Enclosing the natural occupation numbers of 2,1,3-benzothiadiazole

2,1,3-Benzothiadiazole, C₆H₄N₂S, has the SMILES c1ccc2nsnc2c1, whose order numbers its heavy atoms. It is held planar, with these (y, z) in Å and their images under y → −y: C1 (0.72, −1.50), C3 (−1.44, −0.33), C4 (−0.72, 0.90), N5 (−1.24, 2.14), S6 (0, 3.15). Hydrogens lie on the outer bisectors, with C–H = 1.09 Å. Ĥ is the Coulomb Hamiltonian of 8 of its 10 valence π electrons (62 electrons in all are frozen) in 8 orbitals: π₂² π₃² π₄² π₅² of Hartree–Fock (RHF) in cc-pVDZ, and the 4 virtual π combinations closest to the STO-3G space. Its rounded integrals define a finite-basis problem, not the continuum one. Energies are in mEh, with totals counted from E(RHF) = −735.951 Eh. The Fock levels are π₂ −485 (21% each on C1 and C2), π₃ −448 (28% each on N5 and N7), π₄ −342 (34% on S6), π₅ −325 (26% each on C3 and C9), π₆ 109 (21% each on N5 and N7), π₇ 251 (23% each on C1 and C2), π₈ 260 (23% each on C3 and C9) and π₉ 450 (18% each on C4 and C8). Percentages are uncertified weights of orbitals on atoms and, below, of vectors in excitations i → a of the RHF determinant (only the largest are listed).

ψ is the lowest of 900 ¹A₁ states (in C₂v), and n₁ ≥ … ≥ n₈ are the eigenvalues of its spin-summed one-electron density matrix. Given sharp floors L under its energy and β under the next level, bound them from the energies E and occupations of trial states φ: configuration interaction truncated by excitation rank. Bounds are rounded outwards. Widths are taken from the printed bounds; other table entries, intermediate steps and diagnostics use unrounded values.

As an exception, sums of occupations come from their rounded bounds. The margin (±) from Weyl's inequality is rounded up.

The second ¹A₁ level (56% π₄ → π₆), rounded down, is β = 163. A verified Cholesky factorization of Ĥ − β plus a rank-one term proves that only ψ lies below it (this step needs the whole matrix, and is not timed below). A converged Temple bound gives L ≈ −81.1173. By Eckart, the angle between φ and ψ has sin²θ ≤ (E − L)/(β − L). Half of any orbital's occupation is a probability, sin²α, and no measurement separates two states by more than their angle, so α moves by at most θ. By min–max this holds for each n_k.

CISD lies 5.7157 above L, so θ ≤ arcsin √(5.7157/244.117) ≈ 0.1537. Its n₅ = 0.0829 has α = 0.2050, so ψ's lies between 2 sin²(0.2050 − θ) and 2 sin²(0.2050 + θ), in [0.005, 0.247]. Its n₄ = 1.9246 has α = 1.3754, so ψ's lies between 2 sin²(1.3754 − θ) and 2 sin²(1.3754 + θ), in [1.766, 1.997]. Weyl's inequality with the trace distance gives only n₅ = 0.0829 ± 0.307, which does not even prove it positive. The last column divides by the uncertified true n₅ = 0.101.
φ | dimension | ms to find φ | E − L | θ ≤ | true θ (uncertified) | n₄ of φ | of ψ | n₅ of φ | of ψ | width/n₅
RHF | 1 | <0.1 | 81.1 | 0.615 | 0.34 | 2 | [1.335, 2] | 0 | [0, 0.665] | 6.6
CISD | 81 | 0.8 | 5.72 | 0.154 | 0.070 | 1.9246 | [1.766, 1.997] | 0.0829 | [0.005, 0.247] | 2.4
CISDT | 289 | 7 | 4.79 | 0.141 | 0.063 | 1.9223 | [1.778, 1.994] | 0.0853 | [0.009, 0.234] | 2.2
CISDTQ | 611 | 44 | 0.136 | 0.0236 | 0.0082 | 1.9082 | [1.887, 1.927] | 0.1004 | [0.080, 0.122] | 0.42
CISDTQ5 | 819 | 100 | 0.0882 | 0.0191 | 0.0064 | 1.9080 | [1.891, 1.924] | 0.1006 | [0.084, 0.118] | 0.34
CISDTQ56 | 891 | 130 | 0.000631 | 0.00161 | 0.00045 | 1.9076 | [1.9062, 1.9090] | 0.1010 | [0.0996, 0.1025] | 0.029

With CISDTQ56's θ ≤ 0.00161:
occupation | φ's natural orbital | in φ | α | in ψ
n₁ | 67% π₂ | 1.9768 | 1.4629 | [1.9760, 1.9775]
n₂ | 98% π₃ | 1.9484 | 1.4095 | [1.9473, 1.9495]
n₃ | 67% π₄ | 1.9429 | 1.4010 | [1.9417, 1.9440]
n₄ | 98% π₅ | 1.9076 | 1.3541 | [1.9062, 1.9090]
n₅ | 97% π₆ | 0.1010 | 0.2267 | [0.0996, 0.1025]
n₆ | 97% π₈ | 0.0544 | 0.1656 | [0.0533, 0.0555]
n₇ | 85% π₇ | 0.0518 | 0.1616 | [0.0507, 0.0528]
n₈ | 85% π₉ | 0.0172 | 0.0929 | [0.0166, 0.0179]

The weak occupations, from n₅ on, add up to [0.2202, 0.2287], while 8 less the others gives [0.2200, 0.2288]. Between 0.02 and 1.98, a common rule for choosing active orbitals, lie n₁ to n₇, and provably no others. Lowering L by 0.1 would widen n₅ to [0.083, 0.120], by 1 to [0.052, 0.165] and by 10 to [0.001, 0.343].